Choosing moments to bound the energy of the dication of heptafulvene in the Pariser–Parr–Pople model

The neutral parent is C₈H₈, with the SMILES C=C1C=CC=CC=C1. Its eight carbons, numbered in that order, have one π orbital each, and the eight bonds are 1–2–…–8 and 2–8. The Hamiltonian is H = −Σ tᵢⱼhᵢⱼ + U Σ nᵢ↑nᵢ↓ + Σ Vᵢⱼ(nᵢ − 1)(nⱼ − 1), where hᵢⱼ = Σσ (c†ᵢσ cⱼσ + h.c.) hops along a bond. The hopping tᵢⱼ is 2.2 eV on 2–3, 2–8, 4–5 and 6–7, and 2.6 eV on the other bonds, with U = 8 eV. The geometry is idealized as flat, with bonds of 1.4 Å, regular rings and radial bonds from the rings. The last sum has each pair of atoms once. At r Å apart, Vᵢⱼ is the screened form U/(2√(1 + 0.6117r²)) rounded to 0.01 eV, which at the shortest distances gives 2.70 eV at 1.40 Å, 1.90 eV at 2.37 Å and 1.81 eV at 2.52 Å.

E₀ is the lowest energy of this finite lattice model with six π electrons. Which of 11 families of constraints raise a lower bound on it most cheaply?

Bounds are rounded outwards (lower ones down, upper ones up), and in the table of candidates, shares between 1.5% and 2% are rounded down. Unless stated otherwise, gaps and percentages come from the printed numbers.

The Hückel levels are −4.976, −3.452, −3.062, −0.770, 1.323, 1.920, 4.340 and 4.678 eV, so six free electrons close a shell below a gap of 2.292 eV, at a total of −22.98 eV. With the interaction, the best determinant found gives E₀ ≤ −15.259 eV, and a Lanczos vector of spin 0 over 3136 determinants gives E₀ ≤ −16.548 eV. Their difference, 1.289 eV, serves as the correlation energy.

A ground state makes the matrix ⟨A†B⟩ positive semidefinite for A, B in any list of operators, and has ⟨A†(Σnᵢ − 6)⟩ = 0, so the least ⟨H⟩ under these conditions is a lower bound. The first list has 1, cᵢσ, nᵢ, nᵢ↑nᵢ↓, cᵢ↑cᵢ↓, the spins Sᵢ and their adjoints. Averaging over spin rotations and the symmetry (3↔8, 4↔7, 5↔6) leaves 119 unknown moments, and the bound is −22.039 eV. No state has the optimal moments found. They make atom 2 empty, single and double with probabilities p₀ = 0.053, p₁ = 0.947 and p₂ = 0.000, for which Cauchy–Schwarz limits √(⟨h₁₂⟩² + ⟨h₂₃⟩² + ⟨h₂₈⟩²) to √(8p₁)(√p₀ + √p₂) = 0.63, yet they have √(1.149² + 1.060² + 1.060²) = 1.89.

At atom 2 the equations of motion are
  [c₂↑, H] = −2.6c₁↑ − 2.2c₃↑ − 2.2c₈↑ + 8n₂↓c₂↑ + φc₂↑,
  [n₂↓c₂↑, H] = 8n₂↓c₂↑ + φn₂↓c₂↑ − 2.6(n₂↓c₁↑ − S⁻₂c₁↓ + c†₁↓c₂↑c₂↓) − 2.2(n₂↓c₃↑ − S⁻₂c₃↓ + c†₃↓c₂↑c₂↓) − 2.2(n₂↓c₈↑ − S⁻₂c₈↓ + c†₈↓c₂↑c₂↓),
where φ = 2.7(n₁ − 1) + 2.7(n₃ − 1) + 2.7(n₈ − 1) + 1.81(n₄ − 1) + … is the potential of the other atoms.
They suggest some of these 11 candidates, each taken together with adjoints, spin-rotated images and i ↔ j:
- Hubbard operators: nᵢ↓cᵢ↑ on the 8 atoms
- singlet pairs: cᵢ↑cⱼ↓ − cᵢ↓cⱼ↑ on the 8 bonds
- triplet pairs: cᵢ↑cⱼ↑ on the 8 bonds
- spin-dressed electrons: Sᶻᵢcⱼ↑ + S⁻ᵢcⱼ↓ on the 8 bonds
- pair-dressed holes: c†ⱼ↓cᵢ↑cᵢ↓ on the 8 bonds
- electron triples: cᵢ↑cᵢ↓cⱼ↑ on the 8 bonds
- distant spin dressings: Sᶻᵢcₖ↑ + S⁻ᵢcₖ↓ on the 9 pairs i, k two bonds apart
- distant charge dressings: nᵢcₖ↑ on the 9 pairs i, k two bonds apart
- three-site operators: the spin-½ parts of c†cc, one factor per atom, on the 9 connected triples
- three-site density matrices: ρ ⪰ 0 on the 9 connected triples
- stationarity conditions: ⟨[H, A†B]⟩ = 0, true of any eigenstate, for A and B of the form cᵢ↑ or nᵢ↓cᵢ↑

Each round tries every candidate left. The table gives the share of the remaining gap that it closes, and in brackets the moments that it adds. Of those that close at least 2% and a third of the round's largest share, the best per added moment is kept. A row ends when its family is kept. We stop after six rounds. Figures for sets whose bounds aren't printed use unrounded values.

candidate | round 1 | round 2 | round 3 | round 4 | round 5 | round 6
Hubbard operators | 68% (45)
singlet pairs | 19% (50) | 0% (41) | 0% (32) | 1.8% (27) | 0.1% (27) | 0.5% (27)
triplet pairs | 0% (15) | 0% (15) | 0% (15) | 0.3% (10) | 0% (10) | 0% (10)
spin-dressed electrons | 0% (117) | 29% (151) | 16% (146) | 23% (100)
pair-dressed holes | 44% (108) | 5% (147) | 12% (123) | 9% (100) | 9% (176) | 16% (265)
electron triples | 0% (83) | 23% (73)
distant spin dressings | 0% (139) | 12% (176) | 9% (176) | 10% (158) | 6% (257) | 12% (339)
distant charge dressings | 3% (138) | 18% (175) | 10% (175) | 10% (157) | 15% (255)
three-site operators | 0% (680) | 9% (829) | 18% (800) | 22% (735) | 30% (1021) | 51% (1291)
three-site density matrices | 71% (342) | 47% (314) | 31% (281)
stationarity conditions | 0% (55) | 0% (55) | 0% (55) | 0% (55) | 0% (55) | 1% (48)

round | added | moments | largest block | seconds for the kept set | E₀ ≥ | gap/correlation energy
1 | Hubbard operators | 164 | 10 | 0.06 | −18.291 | 135%
2 | electron triples | 237 | 10 | 0.1 | −17.882 | 103%
3 | three-site density matrices | 518 | 10 | 0.5 | −17.464 | 71%
4 | spin-dressed electrons | 618 | 19 | 0.6 | −17.253 | 55%
5 | distant charge dressings | 873 | 28 | 1.1 | −17.150 | 47%
6 | three-site operators | 2164 | 55 | 15 | −16.841 | 23%

The spin-dressed electrons work together with the Hubbard operators: they raise the bound by under 0.001 eV in round 1, but by 0.505 eV in round 2. Once the Hubbard operators are in, the gain from three-site density matrices falls from 3.877 eV to 0.823 eV. Leaving one family out of the final set multiplies its gap by 2.2 (Hubbard operators), 1.01 (electron triples), 2.0 (three-site density matrices), 1.74 (spin-dressed electrons), 1.68 (distant charge dressings) and 2.1 (three-site operators).

Here are some uncertified moments of the optima found, beside the symmetry-averaged trial state's. Spin correlations are left out where the energy needn't fix them yet.

moment | round 1 | round 2 | round 6 | trial state
⟨n₁⟩ | 0.561 | 0.525 | 0.512 | 0.500
⟨n₂⟩ | 0.858 | 0.867 | 0.879 | 0.890
⟨n₃⟩ | 0.772 | 0.771 | 0.753 | 0.750
⟨n₄⟩ | 0.765 | 0.785 | 0.801 | 0.808
⟨n₅⟩ | 0.753 | 0.748 | 0.750 | 0.747
⟨n₁↑n₁↓⟩ | 0.014 | 0.016 | 0.021 | 0.022
⟨n₂↑n₂↓⟩ | 0.126 | 0.127 | 0.147 | 0.154
⟨n₃↑n₃↓⟩ | 0.057 | 0.069 | 0.078 | 0.083
⟨n₄↑n₄↓⟩ | 0.067 | 0.081 | 0.097 | 0.104
⟨n₅↑n₅↓⟩ | 0.061 | 0.073 | 0.080 | 0.084
⟨h₁₂⟩ | 1.256 | 1.243 | 1.231 | 1.254
⟨h₂₃⟩ | 0.922 | 0.939 | 0.945 | 0.938
⟨h₃₄⟩ | 1.259 | 1.272 | 1.225 | 1.238
⟨h₄₅⟩ | 1.046 | 1.090 | 1.129 | 1.148
⟨h₅₆⟩ | 1.214 | 1.202 | 1.135 | 1.130
⟨S₁·S₂⟩ | – | – | −0.183 | −0.190
⟨S₂·S₃⟩ | – | – | −0.122 | −0.117
⟨S₃·S₄⟩ | – | – | −0.211 | −0.212
⟨S₄·S₅⟩ | – | – | −0.186 | −0.189

The mean occupations per one-electron orbital, each rounded on its own, are:

level | round 1 | round 2 | round 6 | trial state
−4.976 | 1.948 | 1.970 | 1.945 | 1.949
−3.452 | 1.843 | 1.863 | 1.895 | 1.910
−3.062 | 1.759 | 1.827 | 1.885 | 1.911
−0.770 | 0.384 | 0.278 | 0.118 | 0.085
1.323 | 0.059 | 0.037 | 0.055 | 0.051
1.920 | 0.002 | 0.003 | 0.037 | 0.036
4.340 | 0.0004 | 0.017 | 0.037 | 0.033
4.678 | 0.005 | 0.004 | 0.028 | 0.024

With the multipliers checked in interval arithmetic, the families kept give −16.841 ≤ E₀ ≤ −16.548 eV.